Young-diagram inequalities for the SU(4) ladder with columnar dimerization

For each n ∈ ℤ, the sites aₙ, bₙ, cₙ and dₙ have four states (colours), P swaps two sites, and

H = Σₙ [2 [P(aₙ, cₙ) + P(bₙ, dₙ)] + P(cₙ, aₙ₊₁) + P(dₙ, bₙ₊₁) + 3 [P(aₙ, bₙ) + P(cₙ, dₙ)]].

Bound the ground-state energy per cell, e, in exact rationals.

Bounds and percentage ranges are rounded outwards (lower ends down, upper ends up), but values after ≈ are rounded to the nearest. The gap and percentages come from the printed bounds.

Averaged over n, let x = ⟨P(aₙ, cₙ) + P(bₙ, dₙ)⟩/2, y = ⟨P(cₙ, aₙ₊₁) + P(dₙ, bₙ₊₁)⟩/2 and z = ⟨P(aₙ, bₙ) + P(cₙ, dₙ)⟩/2, so that e = 4x + 2y + 6z. A block here is two groups of sites, with one coupling inside each and one between them. The sum P(A) of all swaps in a group equals Σ(column − row) over the boxes of its Young diagram, which has at most four rows and is written by row lengths. The swaps across are P(A; B) = P(A ∪ B) − P(A) − P(B), and α⊗β → γ gives the diagrams of A, B and A ∪ B. A block's lowest level, averaged over its images under the lattice's symmetries, is a linear inequality on the means, and a linear program combines these.

Single bonds give x ≥ −1, y ≥ −1 and z ≥ −1, so e ≥ −4 − 2 − 6 = −12. Such blocks of three, four, five or six gain nothing in x, y and z alone.

Bring in the uncoupled p = ⟨P(aₙ, dₙ) + P(bₙ, cₙ)⟩/2, which must cancel in the end:
- P(a₁, b₁, d₁, a₂; c₁) is least for [211]⊗[1] → [2111], at −5 + 2 = −3, so x + y + z + p ≥ −3.
- 2P(b₁, c₁; a₁) − P(b₁, c₁) is least for [11]⊗[1] → [111], at 2(−3 + 1) − (−1) = −3, tied with [2]⊗[1] → [21], so 2x + 2z − p ≥ −3.
Then e = (4/3)(x + y + z + p) + (4/3)(2x + 2z − p) + (2/3)y + 2z ≥ −4 − 4 − 2/3 − 2 = −32/3 ≈ −10.6667. An optimal point is x = −2/3, y = −1, z = −1, p = −1/3.

Bring in the uncoupled q = ⟨P(cₙ, bₙ₊₁) + P(dₙ, aₙ₊₁)⟩/2, which must cancel in the end:
- P(a₁, b₁, a₂, b₂; c₁, d₁) is least for [211]⊗[2] → [2211], at −5 + 2 − 1 = −4, tied with [22]⊗[11] → [2211], [22]⊗[2] → [222] and [31]⊗[11] → [3111], so x + y + p + q ≥ −2.
- 2P(d₁, a₂; c₁) − P(d₁, a₂) is least for [11]⊗[1] → [111], at 2(−3 + 1) − (−1) = −3, tied with [2]⊗[1] → [21], so 2y + 2z − q ≥ −3.
Then e = (x + y + z + p) + (1/3)(x + y + p + q) + (4/3)(2x + 2z − p) + (1/3)(2y + 2z − q) + (5/3)z ≥ −3 − 2/3 − 4 − 1 − 5/3 = −31/3 ≈ −10.3333. An optimal point is x = −5/6, y = −1/2, z = −1, p = −2/3, q = 0.

All two-group blocks of up to six among seven consecutive sites (ordered a₁, b₁, c₁, d₁, a₂, …), with 11 unknowns, give e ≥ −91/9 ≈ −10.1111 from 7 inequalities, a separate certificate that is not printed. The uncoupled p and q were picked with hindsight, by trying subsets of the means in this program's certificate.

From above, take products of antisymmetrized blocks. A swap is −1 inside one, and between blocks its mean is the chance of equal colours. Periods of 1, 2 and 3 cells were searched.
- Single sites, repeated every cell: give colour 1 to a₁, d₁ and colour 2 to b₁, c₁. Then x = 0, y = 0 and z = 0, so e ≤ 0.
- Pairs, repeated every cell: antisymmetrize a₁b₁ in colours {1, 2} and c₁d₁ in colours {3, 4}. Then x = 0, y = 0 and z = −1, so e ≤ −6.
- Up to four sites, repeated every cell: antisymmetrize a₁b₁c₁d₁ in a singlet. Then x = −1, y = 1/4 and z = −1, so e ≤ −19/2 = −9.5.

Numerically, weighted clusters of 8 sites certify e ≥ −9.736 (0.4 s for the best cluster tried), and a matrix-product state of bond dimension 32 certifies e ≤ −9.660 (5 s). The gap between the rational bounds −91/9 (from all two-group blocks) and −19/2 is 0.611, about 4.8% of the best upper bound's depth below the infinite-temperature energy of 3. By the numerical bounds, the rational lower bound's own error is 61 to 74% of that gap.

The matrix-product state has x = −0.982, y = 0.089, z = −0.985, p = −0.979 and q = 0.294 (uncertified). Its excess over −31/3 is the sum of each inequality's slack times its multiplier:

inequality | slack | multiplier | product
x + y + z + p ≥ −3 | 0.143 | 1 | 0.143
x + y + p + q ≥ −2 | 0.422 | 1/3 | 0.141
2x + 2z − p ≥ −3 | 0.045 | 4/3 | 0.060
2y + 2z − q ≥ −3 | 0.914 | 1/3 | 0.305
z ≥ −1 | 0.015 | 5/3 | 0.025

These products, from the rounded means, add up to 0.674.